A spin glass with unequal bonds on the square lattice, repeating every 16 sites

The infinite square lattice consists of the integer points (x, y), with metric R² = x² + y². Spins σ = ±1 have H = −Σ J σσ′, with bonds on the pairs at R² = 1. The couplings have periods (4,0) and (0,4). Counting x from 0 along each row, the rows y = 0 to 3 of a cell are abcd, efgh, ijkl, mnop. Two letters name a bond, which may cross into the next cell. Unless listed, J = 1.

Sample 1: J = −1 on am, bn, co, jk, jn; J = −2 on ab, im, ko, lp; J = 2 on ae, bc, bf, dp, mp; J = −3 on ad, ef, fg, ij, op; J = 3 on dh, il, kl, mn.
Sample 2: J = −1 on dh, ei, fj, hl, ij, mn; J = −2 on am, dp, il; J = 2 on ab, bf, cg, ef, fg, gk, no; J = −3 on ae, ko, op; J = 3 on cd, gh, kl, lp.
Sample 3: J = −1 on bn, ef, kl, mn; J = 2 on ab, am, ij, jk; J = −3 on bc, cg; J = 3 on ad, dh, eh, ei, ko, mp, no.
Sample 4: J = −1 on bn, ef, jk, jn, lp; J = 2 on bc, eh, gk, mp; J = 3 on am, bf, cg, co, dp, gh, il, mn.

Bound each sample's ground-state energy per cell, E₀, over all configurations of the infinite lattice.

Per cell, E = −S + 2W, where S is the sum of the strengths |J|, and W is that sum over the broken (positive) terms. A loop with a negative product of J is frustrated: it must break a bond. If such loops are weighted so that those through each term add to at most its strength, their total weight is at most W. Those tried here repeat no letter, and loops must close in the infinite lattice.

Sample 1 has S = 59. Its shortest candidates have 4 terms (abnm, adhe, bcgf, ijnm, jkon, klpo), and the best weights give W ≥ 6. Breaking am, cg, eh, jn, lp in every cell would pay for these, but gives abnmpd no break. Allowing up to 6, 8 terms (24, 90 candidates) gives 8, 9.
The certificate puts weight 3/2 on klpo; 1 on adhe, bcgf, ijnm; 1/2 on abnm, abnmpd, abconm, adhlie, bcdhgf, ilkopm, abfjilhd, adhgklie, ijklponm. So E₀ ≥ −59 + 2·9 = −41.
Setting σ = +1 only on b, c, d, f, j, m, p breaks cg, dh, ko, mn, so W = 9 and E₀ = −41. The shortest loops proved 67% of W. A ground state can break terms with spare strength only at zero density, and here these are cd, co, dp, ef, fg, fj, gk, ij, il, jk, mp, op.

Sample 2 has S = 56. Its shortest candidates have 4 terms (abfe, cdhg, efji, ehli, fgkj, ghlk, ilpm, jkon), and the best weights give W ≥ 6. Breaking dh, ef, hl, im, jk in every cell would pay for these, but gives adcghe no break. Allowing up to 6 terms (24 candidates) gives 7.
The certificate puts weight 1 on abfe, cdhg, efji, ghlk, ilpm, jkon, adcghe. So E₀ ≥ −56 + 2·7 = −42.
Setting σ = +1 only on e, j, n, o, and reversing all spins with each step of (4,0) or (0,4), breaks ad, dh, ef, hl, jk, mp, so W = 7 and E₀ = −42. The shortest loops proved 86% of W. Strength is spare on ab, ae, am, bc, bf, bn, cd, co, dp, fg, gk, il, kl, ko, lp, mn, no, op.

Sample 3 has S = 54. Its shortest candidates have 4 terms (abfe, cdhg, efji, ghlk, ijnm, klpo), and the best weights give W ≥ 4.
The certificate puts weight 1 on cdhg, efji, ijnm, klpo. So E₀ ≥ −54 + 2·4 = −46.
Setting σ = +1 only on c, d, h, l, m, and reversing all spins with each step of (4,0) or (0,4), breaks ef, gh, im, lp, so W = 4 and E₀ = −46. Strength is spare on ab, ad, ae, am, bc, bf, bn, cg, co, dh, dp, eh, ei, fg, gk, hl, il, jk, ko, mp, no.

Sample 4 has S = 52. Its shortest candidates have 4 terms (abfe, abnm, bcon, efji, fgkj, ijnm, ilpm, klpo), and the best weights give W ≥ 5.
The certificate puts weight 1 on abfe, bcon, fgkj, ijnm, klpo. So E₀ ≥ −52 + 2·5 = −42.
Setting σ = +1 on the whole cell breaks bn, ef, jk, jn, lp, so W = 5 and E₀ = −42. Strength is spare on ad, am, bc, bf, cd, cg, co, dh, dp, eh, ei, gh, gk, hl, il, mn, mp.

All this took 0.2 s, with the cell's loops already listed.